Band bottom of a face-centred cubic array of quantum dots with space group Fm3̄m

A particle in the infinite continuum has H = −∇²/(4π²) + V. The cell is spanned by perpendicular vectors of length 1, with extra translations (0, 1/2, 1/2), (1/2, 0, 1/2) and (1/2, 1/2, 0). With centres in fractional coordinates, V = −8 in balls of radius 0.1 centred at (0.15, 0.15, 0.15), (0.15, 0.15, 0.85), (0.15, 0.35, 0.35), (0.15, 0.35, 0.65), (0.35, 0.15, 0.35), (0.35, 0.15, 0.65), (0.35, 0.35, 0.15) and (0.35, 0.35, 0.85); and V = 0 elsewhere. Bound its least energy E₀.

Bounds are rounded outwards (lower ones down, upper ones up), and each term in a sum's upper bound is rounded up. Percentage widths come from the printed numbers.

The balls fill f = 32×(4π/3)×0.1³ ≈ 0.134041 of the cell. So ⟨V⟩ ≈ −1.07233, its variance is σ² ≈ 7.429, and −8 ≤ E₀ ≤ −1.072. Wave vectors are listed in the reciprocal basis, so exp(2πi G·r) is periodic for integers G = (h, j, l) that are all even or all odd, and |G|² = h² + j² + l². The ground state is periodic, and every wave but the constant has kinetic energy t = |G|² ≥ 3. Temple's bound fails, since 3 − 8 doesn't exceed ⟨V⟩. Capping all those t at 3 lowers H to 3 + V minus 3 times the projector on the constant. So E is a lower bound if 3 + V − E is positive, with harmonic mean at least 3. At E = −5.577 that mean is 1/(0.134041/0.577 + 0.865959/8.577) ≈ 3.0006.

The Fourier coefficients are V(G) = V f F S, where F = 3(sin x − x cos x)/x³ at x = 2π|G| × radius, and S is the mean of exp(−2πi G·r) over the centres. Let w sum |V(G)|² over a set of equivalent G, so that by Parseval the w total σ². Off the constant, H ≥ t − 8, so by the Schur complement any E below −5 with Σ w/(t − 8 − E) ≤ ⟨V⟩ − E is a lower bound. Try E = −5.096, with F and w calculated from unrounded values:

G | count | t | x | F | S | w | w/(t − 2.904) ≤
(1, 1, 1) | 8 | 3 | 1.09 | 0.886 | 0.203 | 0.29811 | 3.1054
(2, 0, 0) | 6 | 4 | 1.26 | 0.851 | −0.309 | 0.4768 | 0.4351
(2, 2, 0) | 12 | 8 | 1.78 | 0.718 | 0.095 | 0.0648 | 0.0128
(3, 1, 1) | 24 | 11 | 2.08 | 0.628 | −0.329 | 1.175 | 0.1452
(2, 2, 2) | 8 | 12 | 2.18 | 0.600 | −0.030 | 0.00288 | 0.0004
(4, 0, 0) | 6 | 16 | 2.51 | 0.495 | −0.809 | 1.1079 | 0.0846
(3, 3, 1) | 24 | 19 | 2.74 | 0.425 | 0.532 | 1.4102 | 0.0877
(4, 2, 0) | 24 | 20 | 2.81 | 0.403 | 0.25 | 0.281 | 0.0165

The remaining 2.612, or 35% of σ², has t ≥ 24 and adds at most 0.1239. The total, 4.0116, is under ⟨V⟩ − E ≥ 4.0236, so E₀ ≥ −5.096, which beats −5.577.

In real space, cut out a ball of radius 0.141 around each dot, with a free (Neumann) wall, which can only lower the energy. These don't overlap, and H ≥ 0 between them. At E = −3.303 the radial solution sin(qr)/r has q ≈ 13.61727, no node, and u′/u ≈ −7.1108 at r = 0.1. The outer solution, with decay rate 11.4192 and no slope at the wall, has the lower value −7.1114 there. Joined, they make a positive u with Hu ≥ Eu, so E₀ ≥ −3.303, which is better than −5.096.

Now keep all waves below t = Λ, and write [g] for a function's matrix in them. Schur's bound subtracts ([V²] − [V]²)/(Λ − 8 − E) from [V]. Capping the kinetic energy at Λ replaces [V] by [1/(Λ + V − E)]⁻¹ − Λ + E, since a positive g is at least [1/g]⁻¹. Either way, E is a lower bound if t plus that matrix has no eigenvalue below E.

waves | Λ | Ritz (upper) | Schur | capped | width/(⟨V⟩ − E₀) | time
1 | 3 | −1.07 | −6.40 | −5.58 | 621% | 4 ms
15 | 8 | −1.26 | −3.82 | −3.18 | 265% | 6 ms
59 | 16 | −1.41 | −2.34 | −2.13 | 99% | 11 ms
169 | 32 | −1.75 | −1.93 | −1.90 | 21% | 39 ms
411 | 56 | −1.793 | −1.852 | −1.848 | 7.6% | 0.3 s
965 | 99 | −1.798 | −1.826 | −1.825 | 3.7% | 2.3 s

So −1.825 ≤ E₀ ≤ −1.798. The table's percentages take ⟨V⟩ − E₀ as 0.72567. From 169 waves on, the width falls about as Λ^−1.5. The Ritz state has kinetic energy 0.92, and 34% of its weight in the balls, which fill 13%.

Second-order perturbation theory has Σw/t ≈ 0.0994 + 0.1192 + 0.0081 + 0.1068 + 0.0002 + 0.0692 + 0.0742 + 0.0141, plus at most 0.1089. Its energy, in [−1.673, −1.563], is provably too high.

At other strengths:

V scaled by | ⟨V⟩ | capped, one wave | E₀ from 411 waves
−1 | 1.072 | 0.300 | [0.683, 0.701]
0.25 | −0.268 | −0.527 | [−0.3059, −0.3035]
1 | −1.072 | −5.577 | [−1.848, −1.793]
4 | −4.289 | −29.438 | [−18.30, −17.47]